Temple and Schur bounds for Fe₄ as a butterfly

All 4 sites are Fe³⁺ (s = 5/2). H = Σ J Sᵢ·Sⱼ over 5 bonds (model values, cm⁻¹):
J = 20 on 1–4, 2–3, 2–4
J = 16 on 1–3
J = 8 on 1–2
Bound E(S), the lowest energy of total spin S, and find the ground state's spin.

Bounds are rounded outwards (lower ones down, upper ones up), and the squared elements w and the terms of Schur's sum are rounded up. Errors and differences come from the printed numbers.

With S(…) summing spins, H is H₀ = 8 S₁·S₂ + 20 S(1,2)·S(3,4) plus V = −4 S₁·S₃. If S(1,2) and S(3,4) have spins a and b, H₀ has Kambe's levels ε = −6 a(a+1) − 10 b(b+1) + 10 S(S+1) − 70. Also −4 S₁·S₃ ≥ −4×(5/2)×(5/2) = −25.

By Weyl, a sector's nth level is at least its nth ε − 25; ρ is this bound for n = 2. Its first Kambe state has ⟨H⟩ = η ≥ E, where each bond of V adds J × projection factors × the dot product of the groups it joins. V's squared elements w to other states follow from 6j symbols, and only nonzero ones are listed. Temple gives E ≥ η − Σw/(ρ − η) if η < ρ. The Schur complement gives E ≥ L if L < ρ and Σ w/(ε − 25 − L) ≤ η − L.

S = 0, 6 multiplets: (a, b) = (5, 5) at ε = −550, (4, 4) at −390, (3, 3) at −262, (2, 2) at −166, …
  η = −550 − 4×(1/2)×(1/2)×(−30) = −520, and ρ = −415.
  To (4, 4) at −390: w = 4²×275/144 < 30.56
  Temple: E ≥ −520 − 30.56/105 ≥ −520.292.
  Schur: L = −520.291 works, as 30.56/105.291 ≤ 0.2903 ≤ 0.291.

S = 1, 15 multiplets: (a, b) = (5, 5) at ε = −530, (4, 5) at −470, (5, 4) at −430, (4, 4) at −370, …
  η = −530 − 4×(1/2)×(1/2)×(−29) = −501, and ρ = −495.
  To (4, 5) at −470: w = 4²×3/8 = 6
  To (5, 4) at −430: w = 4²×3/8 = 6
  To (4, 4) at −370: w = 4²×11/6 < 29.34
  Temple: E ≥ −501 − 41.34/6 ≥ −507.890.
  Schur: L = −502.231 works, as 6/7.231 + 6/47.231 + 29.34/107.231 ≤ 0.8298 + 0.1271 + 0.2737 = 1.2306 ≤ 1.231.

S = 2, 21 multiplets: (a, b) = (5, 5) at ε = −490, (4, 5) at −430, (5, 4) at −390, (3, 5) at −382, …
  η = −490 − 4×(1/2)×(1/2)×(−27) = −463, and ρ = −455.
  To (4, 5) at −430: w = 4²×13/12 < 17.34
  To (5, 4) at −390: w = 4²×13/12 < 17.34
  To (4, 4) at −330: w = 4²×91/54 < 26.97
  Temple: E ≥ −463 − 61.65/8 ≥ −470.707.
  Schur: L = −465.277 works, as 17.34/10.277 + 17.34/50.277 + 26.97/110.277 ≤ 1.6873 + 0.3449 + 0.2446 = 2.2768 ≤ 2.277.

Diagonalization certifies −520.203939 ≤ E(0) ≤ −520.203938. Errors from that upper end, relative to η − E ≈ −520 + 520.203938 = 0.203938, with Schur and Ritz keeping the lowest Kambe states exactly:
  Weyl: ≥ −575 (26869%)
  Temple: ≥ −520.292 (43%)
  1 state: ≥ −520.291 (43%), ≤ −520 (100%)
  2 states: ≥ −520.204019 (0.040%), ≤ −520.20342 (0.25%)
  3 states: ≥ −520.203939 (<0.01%), ≤ −520.203937 (<0.01%)
Second-order perturbation theory, −520 − 30.56/160 ≈ −520.191, is too high by 6.3% of η − E.

For other spins Weyl gives E(3) ≥ −455 from (5, 5), E(4) ≥ −375 from (5, 5), E(5) ≥ −275 from (5, 5), and no less for the rest. So S = 0 is lowest, by between −502.231 + 520.203938 = 17.972938 and −501 + 520.203939 = 19.203939 cm⁻¹.